Saturation field of competing exchange on the Cairo pentagonal lattice with the diagonals of its pentagons, J = (−2, 1, 1, 0.8, 1)

Spins 1/2 sit on the infinite Cairo pentagonal lattice with the diagonals of its pentagons. Its 2D cell has six sites (A1, A2, B1 to B4), and B3(0,1) is B3 shifted by (0,1) cells. Each cell's 30 bonds form five symmetry classes:
class 1, J₁ = −2: A1–B1, A1–B2, A1–B3(0,1), A1–B4(1,0), A2–B1(−1,0), A2–B2, A2–B3, A2–B4(0,−1) (making a connected net)
class 2, J₂ = 1: B1–B3, B2–B4 (making dimers)
class 3, J₃ = 1: A1–A2, A1–A2(1,0), A1–A2(0,1), A1–A2(1,1) (diagonals, making a connected net)
class 4, J₄ = 0.8: B1–B2, B1–B2(1,0), B1–B4(1,0), B1–B4(1,−1), B2–B3, B2–B3(0,1), B3–B4(0,−1), B3–B4(1,−1) (diagonals, making a connected net)
class 5, J₅ = 1: A1–B1(0,1), A1–B2(1,0), A1–B3, A1–B4, A2–B1, A2–B2(0,−1), A2–B3(−1,0), A2–B4 (diagonals, making a connected net)
H = Σ J Sᵢ·Sⱼ − h Σ Sᶻᵢ counts each bond once, with ħ = 1. Bound h*, the least h at which the fully polarized state is a ground state.

Bounds are rounded outwards (lower ones down, upper ones up), and a tiny safety margin can shift even round values. Gaps come from the printed bounds.

Let p₁, p₂, p₃, p₄, p₅ average the singlet projector Π = 1/4 − S·S by class, and n average ν = 1/2 − Sᶻ. A cell's energy exceeds the polarized state's by 16p₁ − 2p₂ − 4p₃ − 6.4 p₄ − 8p₅ + 6hn. Since 0 ≤ Πᵢⱼ ≤ νᵢ + νⱼ, and the antiferromagnetic couplings sum to 8 at A1 and 6.2 at B1, h* ≤ 8.

Give a magnon, or one flipped spin, the amplitudes u = 3, 0, 2, 2, −2, −2 on A1, A2, B1, B2, B3, B4, changing sign with each step along the first or second axis. A bond's Π is then (Δu)²/2, and by class Σ(Δu)² is 4 × 1² + 4 × 2² = 20, 2 × 4² = 32, 4 × 3² = 36, 4 × 4² = 64 and 4 × 2² + 4 × 5² = 116. So h* ≥ (−2 × 20 + 32 + 36 + 0.8 × 64 + 116)/(2 × 25) = 488/125 = 3.904.

A search for compact bound states of two, three or four magnons found none that beats one magnon.

Spread the coefficients of 16p₁ − 2p₂ − 4p₃ − 6.4 p₄ − 8p₅ + 6hn over a cluster to make an operator W, perhaps with added terms whose weights cancel over equivalent places. If W ≥ 0, then summing its symmetry copies shows that no state lies below the polarized one, so h* ≤ h. Here is one of 24 clusters tried with tuned weights, the best trade-off of bound and simplicity in its size range:
I, B1 with six of its nine neighbours: B1, A1, A2(1,0), B2(1,0), B4(1,0), A2, A1(0,−1)
The table has the best h at which a search by Newton's method certified each, to 0.001, with the number of free weights in brackets.
cluster | sites | equal weights | tuned weights | added pair terms | added three-site terms | gap relative to 3.904 | seconds
I | 7 | 5.242 | 3.941 (6) | 3.911 (14) | 3.906 (22) | 0.051% | 2

At h = 3.95, number the sites of I from 1 to 7 and share out these weights evenly:
Π, class 1, total 16: 10.22 over 1–2, 1–3; 5.78 over 2–5, 3–4
Π, class 2, total −2: −2 over 4–5
Π, class 3, total −4: −1.47 over 2–3; 0 over 2–6, 3–7; −2.53 over 6–7
Π, class 4, total −6.4: −6.4 over 1–4, 1–5
Π, class 5, total −8: −8.35 over 1–6, 1–7; 0.35 over 2–4, 3–5
ν, A sites, total 7.9: −1.35 over 2, 3; 9.25 over 6, 7
ν, B sites, total 15.8: 9.74 over 1; 6.06 over 4, 5
With 1 to 6 flipped spins, W's lowest levels are 0.0075, 0.011, 0.42, 2.2, 5.1, 9.5, and no other sector of flipped spins goes below the least of them. Interval Cholesky factorization proves W ≥ 0.0074 outside the polarized state, where it vanishes, so h* ≤ 3.95. The table's 3.941 comes from a separate certificate at that h, with the weights tuned to seven decimals.

The best upper bound is the table's entry for I with added three-site terms, whose certificate isn't printed. So 3.904 ≤ h* ≤ 3.906. The two sides are only 0.002 apart.